Bounds on the lowest ²Σ⁺ and ⁴Σ⁺ levels of BeHeH⁴⁺ (line, R = 1 bohr)

Three electrons move in the continuum around fixed nuclei: Be, H and He lie on a line in that order, with spacing R, where R = 1. In atomic units Ĥ = h₁ + h₂ + h₃ + 1/r₁₂ + 1/r₁₃ + 1/r₂₃, with h = −∇²/2 − 4/r_Be − 1/r_H − 2/r_He. Energies omit the nuclear repulsion, 2/1 + 4/1 + 8/2 = 10. The point group is C∞v, of whose rotations about the z axis only multiples of 45° are used to sort the states. In each of the sectors ²Σ⁺ (totally symmetric) and ⁴Σ⁺, the levels are E₀ ≤ E₁ ≤ …, with each multiplet counted once. Enclose E₀.

Bounds are rounded outwards (lower ones and ρ down, upper ones up). Percentage gaps come from the printed numbers.

The simplest bound unites the centres. With the hydrogen-like g_A = −∇²/2 − 7/r_A, h = (4/7)g_Be + (1/7)g_H + (2/7)g_He, so dropping the repulsion and filling each g's shells gives at least −55.125 for doublets (1s² 2s) and −36.75 for quartets (1s 2s 2p). The states of h below −1.26 are counted by the eigenvalues above 1 of its Birman–Schwinger kernel. Expanding that in 1950 Sturmians, with a bound on the rest, shows that eigenvalue number 28 is at most 0.972, so there are only 27: 9×σ + 5×π + 3×δ + φ. Gaussian orbitals |i⟩ approximate those, and 2×π + 3×σ more allow for correlation. Bounds on their residuals prove h ≥ Σ eᵢ|i⟩⟨i| − 1.26(1 − P), where P projects on all 34. These are the main ones used below, with their radius about the centre of charge, their mean inverse distance from each kind of centre (which shows where they sit) and their e:

orbital | √⟨r²⟩ | ⟨1/r_Be⟩ | ⟨1/r_H⟩ | ⟨1/r_He⟩ | e
1σ | 0.812 | 3.98 | 1.03 | 0.51 | −10.027
2σ | 1.09 | 0.83 | 1.57 | 1.54 | −5.471
3σ | 1.31 | 0.95 | 1.22 | 1.51 | −3.984
1π | 1.28 | 1.05 | 0.88 | 0.55 | −3.789
4σ | 1.8 | 1.08 | 0.61 | 0.41 | −3.315
5σ | 2.2 | 0.57 | 0.73 | 0.60 | −2.450
1δ | 2.1 | 0.57 | 0.57 | 0.46 | −2.174
6σ | 2.8 | 0.47 | 0.54 | 0.61 | −1.864
1φ | 3.1 | 0.37 | 0.38 | 0.34 | −1.379

Without repulsion a configuration has its bare energy, the sum of its e. Bazley's projection restores part of the repulsion: by Cauchy–Schwarz, 1/r₁₂ is at least the operator that is (Q r₁₂ Q)⁻¹ on a set Q of orbital pairs and 0 elsewhere. One use of it is to split Ĥ into pairs, as half the sum of hᵢ + hⱼ + 2/rᵢⱼ. Each term is then above −14.180 (³Σ⁺) as a triplet and −16.014 (¹Σ⁺) as a singlet. That gives (3/4)(−14.180 − 16.014) ≥ −22.646 for doublets, which have on average 3/2 pairs of each kind, and (3/2)(−14.180) ≥ −21.270 for quartets, whose three pairs are all triplets. With the three projected repulsions kept together, a state with an electron outside P is only known to lie above the other two electrons' bound plus that electron's −1.26. That is a ceiling on the bounds, at −17.946 − 1.26 = −19.206 for doublets and −14.810 − 1.26 = −16.070 for quartets. With all pairs in Q, the sectors with the lowest bounds are:

sector | lowest configuration | bare | configurations | E₀ ≥
²Σ⁺ | (1σ)² 2σ | −10.027 − 10.027 − 5.471 = −25.525 | 1472 | −22.075
²Π | (1σ)² 1π | −10.027 − 10.027 − 3.789 = −23.843 | 2141 | −20.112
²Δ | (1σ)² 1δ | −10.027 − 10.027 − 2.174 = −22.228 | 1619 | ceiling
²Φ | (1σ)² 1φ | −10.027 − 10.027 − 1.379 = −21.433 | 1131 | ceiling
⁴Σ⁺ | 1σ 2σ 3σ | −10.027 − 5.471 − 3.984 = −19.482 | 592 | −17.339
⁴Π | 1σ 2σ 1π | −10.027 − 5.471 − 3.789 = −19.287 | 994 | −17.148
⁴Δ | 1σ 2σ 1δ | −10.027 − 5.471 − 2.174 = −17.672 | 736 | ceiling
⁴Σ⁻ | 1σ (1π)² | −10.027 − 3.789 − 3.789 = −17.605 | 504 | ceiling
⁴Φ | 1σ 2σ 1φ | −10.027 − 5.471 − 1.379 = −16.877 | 510 | ceiling

The next bare energies in ²Σ⁺ are (1σ)² 3σ at −24.038, (1σ)² 4σ at −23.369 and (1σ)² 5σ at −22.504. The next bare energies in ⁴Σ⁺ are 1σ 2σ 4σ at −18.813, 1σ 2σ 5σ at −17.948 and 1σ 2σ 6σ at −17.362. With Q limited to pairs of the lowest orbitals (34 s in all), the ceiling and the first two levels' bounds are:

orbitals | ²Σ⁺ ceiling | E₀ ≥ | E₁ ≥ | ⁴Σ⁺ ceiling | E₀ ≥ | E₁ ≥
2 | −19.483 | −22.407 | −22.208 | −16.124 | −18.849 | −18.180
3 | −19.463 | −22.361 | −21.519 | −16.091 | −18.147 | −17.493
5 | −19.458 | −22.356 | −21.514 | −16.091 | −18.147 | −17.493
8 | −19.419 | −22.314 | −20.687 | −16.087 | −17.481 | −17.278
13 | −19.414 | −22.303 | −20.681 | −16.084 | −17.465 | −16.970
18 | −19.398 | −22.283 | −20.628 | −16.081 | −17.420 | −16.951
27 | −19.395 | −22.279 | −20.625 | −16.080 | −17.416 | −16.948
30 | −19.371 | −22.249 | −20.569 | −16.077 | −17.374 | −16.939
34 | −19.206 | −22.075 | −20.369 | −16.070 | −17.339 | −16.901

For a normalized ψ of K symmetrized correlated Gaussians, λ = ⟨Ĥ⟩ is an upper bound and r = (Ĥ − λ)ψ is the residual. If λ < ρ ≤ E₁, then (Ĥ − E₀)(Ĥ − ρ) ≥ 0, which gives Temple's E₀ ≥ λ − ‖r‖²/(ρ − λ). Even with half its kinetic energy, h is certified to stay above −19.9. So with T the electrons' kinetic energy and any s > 0, Ĥ + c ≥ (T + s)/2 for c = 59.7 + s/2. Dividing the product by Ĥ + c discounts the residual's short wavelengths, and gives the weighted bound E₀ ≥ λ − μ(ρ + c)/(ρ − λ) for a certified μ ≥ 2⟨r|(T + s)⁻¹|r⟩. Both norms are rounded up far enough to cover the rounding of λ.

²Σ⁺ has ρ = −20.369, s = 20 and c = 69.7:

K | λ | ‖r‖² | μ | Temple's bound | weighted bound | seconds
4 | −21.566 | 87.5 | 0.352 | −94.7 | −36.073 | 0.2
8 | −21.719 | 66.1 | 0.167 | −70.7 | −27.822 | 0.6
16 | −21.791 | 42.9 | 0.0603 | −52.0 | −23.883 | 1.4
32 | −21.820 | 25.4 | 0.0200 | −39.4 | −22.500 | 3.7
64 | −21.829 | 12.8 | 0.00468 | −30.60 | −21.988 | 12
128 | −21.8314 | 6.51 | 0.00112 | −26.29 | −21.8692 | 42
256 | −21.83186 | 3.60 | 0.000204 | −24.30 | −21.83874 | 170

In the last row ρ − λ = 1.46286, so the weighted bound subtracts 0.000204·49.331/1.46286 ≤ 0.00688.

⁴Σ⁺ has ρ = −16.901, s = 20 and c = 69.7:

K | λ | ‖r‖² | μ | Temple's bound | weighted bound | seconds
4 | −16.677 | 61.0 | 0.249 | no bound | no bound | 0.3
8 | −17.064 | 58.8 | 0.261 | −377.9 | −101.608 | 0.7
16 | −17.194 | 33.0 | 0.0904 | −129.9 | −33.485 | 1.8
32 | −17.252 | 24.8 | 0.0417 | −88.0 | −23.525 | 4.6
64 | −17.273 | 14.1 | 0.0132 | −55.2 | −19.147 | 13
128 | −17.278 | 6.69 | 0.00294 | −35.1 | −17.690 | 43
256 | −17.280 | 4.20 | 0.000735 | −28.4 | −17.383 | 150

In the last row ρ − λ = 0.379, so the weighted bound subtracts 0.000735·52.799/0.379 ≤ 0.103.

Here are the lower bounds together. In brackets is each one's gap to the best upper bound, relative to the ionization energy (the ion's ground energy, from a separate trial function, less this level's upper bound: −17.723 + 21.831 = 4.108 for ²Σ⁺) and the mean electron repulsion (2.118 for ⁴Σ⁺).

method | ²Σ⁺ | ⁴Σ⁺
united centres | −55.125 (810%) | −36.75 (919%)
bare | −25.525 (90%) | −19.482 (104%)
pairs | −22.646 (20%) | −21.270 (188%)
Bazley, 34 orbitals | −22.075 (5.9%) | −17.339 (2.8%)
Temple | −24.30 (60%) | −28.4 (525%)
weighted | −21.83874 (0.17%) | −17.383 (4.9%)
E₀ ∈ | [−21.83874, −21.83186] | [−17.339, −17.280]

⁴Σ⁺ − ²Σ⁺ is in [4.49286, 4.55874], and the first row whose bound on ⁴Σ⁺ proves that order is "bare". Adding 10 for the centres puts ²Σ⁺ above −11.839, at least 3.758 above separated ground-state Be²⁺ + He⁺ + H⁺ (at most −(4 − 5/16)² − 2 ≤ −15.597, by a screened 1s² trial function). Adding 10 for the centres puts ⁴Σ⁺ above −7.339, at least 3.161 above separated ground-state Be³⁺ + He⁺ + H (−8 − 2 − 1/2 = −10.5). The lowest doublet is ²Σ⁺, as the same methods give ²Π ≥ −20.112 and at least −19.206 in every other sector. The lowest quartet is ⁴Σ⁺, as the same methods give ⁴Π ≥ −17.148 and at least −16.070 in every other sector. The last trial functions have these means, which are not bounds (Σ runs over the electrons or their pairs, and equivalent centres are averaged):

state | kinetic energy | r₁₂ | Σ1/rᵢⱼ | Σ1/r_Be | Σ1/r_H | Σ1/r_He
²Σ⁺ | 15.875 | 1.43 | 3.404 | 7.976 | 3.351 | 2.928
⁴Σ⁺ | 13.595 | 1.70 | 2.118 | 5.600 | 3.620 | 3.486